Density-matrix bounds for H₃SiAlH as Si–Al–H1 bends, (5e, 6o)

The model geometry is Cs, with these bond lengths in Å: Al–Si 2.48; Al–H1 1.61; Si–H2 1.50; Si–H3, Si–H4 1.50. Angles: H2–Si–Al 116°, H3–Si–Al 109°, H1–Al–Si 121°. Dihedrals: H3–Si–Al–H1 122°, H2–Si–Al–H1 0°. From there the angle Si–Al–H1 is set to θ = 90°, 105°, 120°, 135°, 150°, 165° and 180°, the two arms turning rigidly. At each point H is the Coulomb Hamiltonian of 5 electrons in the 6 natural orbitals of a ²A′ CASSCF/cc-pVDZ solution, with 13 inner orbitals (10 a′, 3 a″) kept full. This finite model is defined by its integrals in double precision, and its lower bounds say nothing about the continuum.

Orbitals at 120° (Cs labels; main atomic weights; outer means beyond the valence shells):
1 (a′): σ(Al–H1); H1 1s 46%, Al 3s 38%
2 (a′): σ(Al–Si); Si 3p 35%, Al 3p 31%, Si 3s 11%
3 (a′): on Al; Al 3p 64%, Al 3s 27%
4 (a′): σ*(Al–H1); H1 1s 37%, Al 3p 34%
5 (a″): partly outer
6 (a′): σ*(Al–Si); Al 3p 44%, Si 3p 17%, non-valence 16%

E(θ) is H's lowest doublet eigenvalue, in millihartree (mEh) from −533.125 hartree. The correlation energy will mean its depth below Φ, the high-spin determinant of these orbitals with most weight in that state. How do the lower bounds hold up along this path, and what do they prove about its shape?

Energy bounds are rounded outwards (lower ones down, upper ones up). The gaps and percentages that follow come from the printed numbers.

⟨H⟩ is linear in the one- and two-electron density matrices (the moments), so its minimum under conditions that every state obeys is a lower bound, here certified in interval arithmetic. The minimizing moments are called the optimum. With annihilators a, occupations n = a†a and their total N, ⟨B†B⟩ ≥ 0 for any linear combination B of monomials aa (D), a†a† (Q) or a†a (G). For aaa (T1) or a†aa (T2), the three-electron terms cancel in ⟨B†B + BB†⟩ ≥ 0. With S_z = S = 1/2, the sum rules are ⟨X(N↑ − 3)⟩ = ⟨X(N↓ − 2)⟩ = ⟨XS₊⟩ = 0 for X = 1 or a†a.

Full CI gives the trial state Ψ (²A′), which is numerically exact, so the gaps below are the lower bounds' own slack.
θ | natural occupations | weight of Φ | correlation energy | E ≤
90° | 1.98 1.96 1.00 0.03 0.02 0.02 | 0.96 | 32.7 | −17.013
105° | 1.98 1.96 1.00 0.02 0.02 0.02 | 0.97 | 31.0 | −27.324
120° | 1.98 1.96 1.00 0.02 0.02 0.01 | 0.97 | 30.3 | −30.706
135° | 1.98 1.96 1.00 0.03 0.02 0.01 | 0.97 | 30.4 | −28.596
150° | 1.98 1.96 1.00 0.03 0.02 0.01 | 0.97 | 31.6 | −22.084
165° | 1.97 1.96 1.00 0.04 0.02 0.01 | 0.96 | 33.8 | −12.630
180° | 1.97 1.95 1.00 0.05 0.02 0.01 | 0.95 | 37.3 | −5.090

Lower bounds, with each gap as a share of the correlation energy:
θ | DQ | DQG | DQG+T1 | DQG+T1+T2
90° | −36.68 (60%) | −18.220 (3.7%) | −17.268 (0.78%) | −17.017 (0.012%)
105° | −42.99 (51%) | −28.576 (4.0%) | −27.552 (0.74%) | −27.328 (0.013%)
120° | −47.02 (54%) | −32.280 (5.2%) | −30.987 (0.93%) | −30.710 (0.013%)
135° | −46.96 (60%) | −30.302 (5.6%) | −28.919 (1.1%) | −28.601 (0.016%)
150° | −41.12 (60%) | −23.526 (4.6%) | −22.394 (0.98%) | −22.088 (0.013%)
165° | −32.9 (60%) | −13.948 (3.9%) | −12.934 (0.90%) | −12.634 (0.012%)
180° | −28.0 (61%) | −6.703 (4.3%) | −5.449 (0.96%) | −5.094 (0.011%)
mean seconds | 0.2 | 0.3 | 0.4 | 3.1

Next is the DQG optimum, uncertified. An eigenvalue is the least value of a condition's mean square over B with coefficients of norm 1 (– if above −10⁻⁵).
θ | DQG gap | largest difference from Ψ's occupations | T1 eigenvalue | T2 eigenvalue | gap closed by T1
90° | 1.207 | 0.0030 | −0.0022 | −0.0046 | 79%
105° | 1.252 | 0.0022 | −0.0022 | −0.0049 | 82%
120° | 1.574 | 0.0022 | −0.0025 | −0.0062 | 82%
135° | 1.706 | 0.0022 | −0.0028 | −0.0061 | 81%
150° | 1.442 | 0.0021 | −0.0028 | −0.0054 | 79%
165° | 1.318 | 0.0023 | −0.0036 | −0.0057 | 77%
180° | 1.613 | 0.0035 | −0.0072 | −0.010 | 78%

At 120°, Ψ has the leading weights |221000⟩ 0.970, |201020⟩ 0.0067, |021200⟩ 0.0055 (digits are occupations of that point's natural orbitals, in order). The DQG optimum violates T2, for example on orbitals 1 [σ(Al–H1)], 2 [σ(Al–Si)] and 4 [σ*(Al–H1)]. Take B₁ = a†₄↑a₂↓a₁↓ and B₂ = a†₂↑a₄↓a₁↓ (braces are anticommutators).
rounded mean of | Ψ | DQG
{B₁†, B₁} = n₁↓n₂↓(1−n₄↑) + (1−n₁↓)(1−n₂↓)n₄↑ = n₄↑ + n₁↓n₂↓ − n₁↓n₄↑ − n₂↓n₄↑ | 0.9700 | 0.9762
{B₂†, B₂} = n₁↓(1−n₂↑)n₄↓ + (1−n₁↓)n₂↑(1−n₄↓) | 0.0029 | 0.0007
{B₁†, B₂} = −[n₁↓ + (1−n₁↓)]a†₂↑a†₂↓a₄↓a₄↑ = −a†₂↑a†₂↓a₄↓a₄↑ | 0.0310 | 0.0359
In the last column the cross term's size exceeds the Cauchy–Schwarz limit √(0.9762×0.0007) = 0.0261. For B = B₁ − 19B₂, ⟨B†B + BB†⟩ = 0.9762 + 361×0.0007 − 38×0.0359 = −0.1353, against 0.8389 in Ψ. Alone, this 2×2 block gives E ≥ −32.271, closing 0.6% of the gap.

That optimum also violates T1, for example on orbitals 1 [σ(Al–H1)], 2 [σ(Al–Si)], 3 [on Al], 4 [σ*(Al–H1)] and 6 [σ*(Al–Si)]. Take B₁ = a₄↑a₃↑a₁↑ and B₂ = a₆↑a₃↑a₂↑.
rounded mean of | Ψ | DQG
{B₁†, B₁} = n₁↑n₃↑n₄↑ + (1−n₁↑)(1−n₃↑)(1−n₄↑) = 1 − n₁↑ − n₃↑ − n₄↑ + n₁↑n₃↑ + n₁↑n₄↑ + n₃↑n₄↑ | 0.0032 | 0.0021
{B₂†, B₂} = n₂↑n₃↑n₆↑ + (1−n₂↑)(1−n₃↑)(1−n₆↑) | 0.0009 | 0.0000
{B₁†, B₂} = [n₃↑ + (1−n₃↑)]a†₁↑a†₄↑a₆↑a₂↑ = a†₁↑a†₄↑a₆↑a₂↑ | 0.0015 | 0.0012
In the last column B₂ has a mean square of about zero, which by Cauchy–Schwarz leaves no room for such a cross term. For B = B₁ − 2B₂, ⟨B†B + BB†⟩ = 0.0021 + 4×0.0000 − 4×0.0012 = −0.0027, against 0.0008 in Ψ. Alone, this 2×2 block gives E ≥ −32.274, closing 0.4% of the gap.

At 135°, where the DQG gap is largest in mEh, Ψ has the leading weights |221000⟩ 0.969, |201020⟩ 0.0063, |021200⟩ 0.0052. The DQG optimum violates T2, for example on orbitals 3 [on Al] and 5 [partly outer]. For B = a†₅↓a₅↑a₃↑, {B†, B} = n₃↑n₅↑(1−n₅↓) + (1−n₃↑)(1−n₅↑)n₅↓ = n₅↓ + n₃↑n₅↑ − n₃↑n₅↓ − n₅↑n₅↓ has the rounded mean 0.0000 in Ψ, but −0.0006 in that optimum. Alone, this inequality gives E ≥ −30.293, closing 0.5% of the gap.

That optimum also violates T1, for example on orbitals 1 [σ(Al–H1)], 3 [on Al] and 4 [σ*(Al–H1)]. Take B₁ = a₃↓a₃↑a₁↑ and B₂ = a₄↓a₃↑a₁↑.
rounded mean of | Ψ | DQG
{B₁†, B₁} = n₁↑n₃↑n₃↓ + (1−n₁↑)(1−n₃↑)(1−n₃↓) = 1 − n₁↑ − n₃↑ − n₃↓ + n₁↑n₃↑ + n₁↑n₃↓ + n₃↑n₃↓ | 0.0021 | 0.0025
{B₂†, B₂} = n₁↑n₃↑n₄↓ + (1−n₁↑)(1−n₃↑)(1−n₄↓) | 0.0045 | 0.0023
{B₁†, B₂} = [n₁↑n₃↑ − (1−n₁↑)(1−n₃↑)]a†₃↓a₄↓ = −(1 − n₁↑ − n₃↑)a†₃↓a₄↓ | −0.0029 | −0.0030
In the last column the cross term's size exceeds the Cauchy–Schwarz limit √(0.0025×0.0023) = 0.0024. For B = B₁ + B₂, ⟨B†B + BB†⟩ = 0.0025 + 0.0023 − 2×0.0030 = −0.0012, against 0.0008 in Ψ. Alone, this 2×2 block gives E ≥ −30.297, closing 0.3% of the gap.

At 180°, Ψ has the leading weights |221000⟩ 0.952, |201200⟩ 0.0081, |201020⟩ 0.0078. The DQG optimum violates T2, for example on orbitals 3 [Al 3p] and 4 [σ*(Al–Si, Al–H1)]. For B = a†₄↓a₃↓a₃↑, {B†, B} = n₃↑n₃↓(1−n₄↓) + (1−n₃↑)(1−n₃↓)n₄↓ = n₄↓ + n₃↑n₃↓ − n₃↑n₄↓ − n₃↓n₄↓ has the rounded mean 0.000 in Ψ, but −0.003 in that optimum. Alone, this inequality, the better of two tried, gives E ≥ −6.660, closing 2.7% of the gap.

One point's lower bound and another's upper bound enclose E(180°) − E(120°), which the trial energies put at 25.616.
conditions | at least | at most | width over that
DQG | −6.703 − (−30.706) = 24.003 | −5.090 − (−32.280) = 27.19 | 12%
DQG+T1 | −5.449 − (−30.706) = 25.257 | −5.090 − (−30.987) = 25.897 | 2.5%
DQG+T1+T2 | −5.094 − (−30.706) = 25.612 | −5.090 − (−30.710) = 25.62 | 0.031%
DQG proves that 120° is the lowest of these points in this orbital space, whereas DQ cannot rule out 90°, 105°, 135°, 150° or 165°.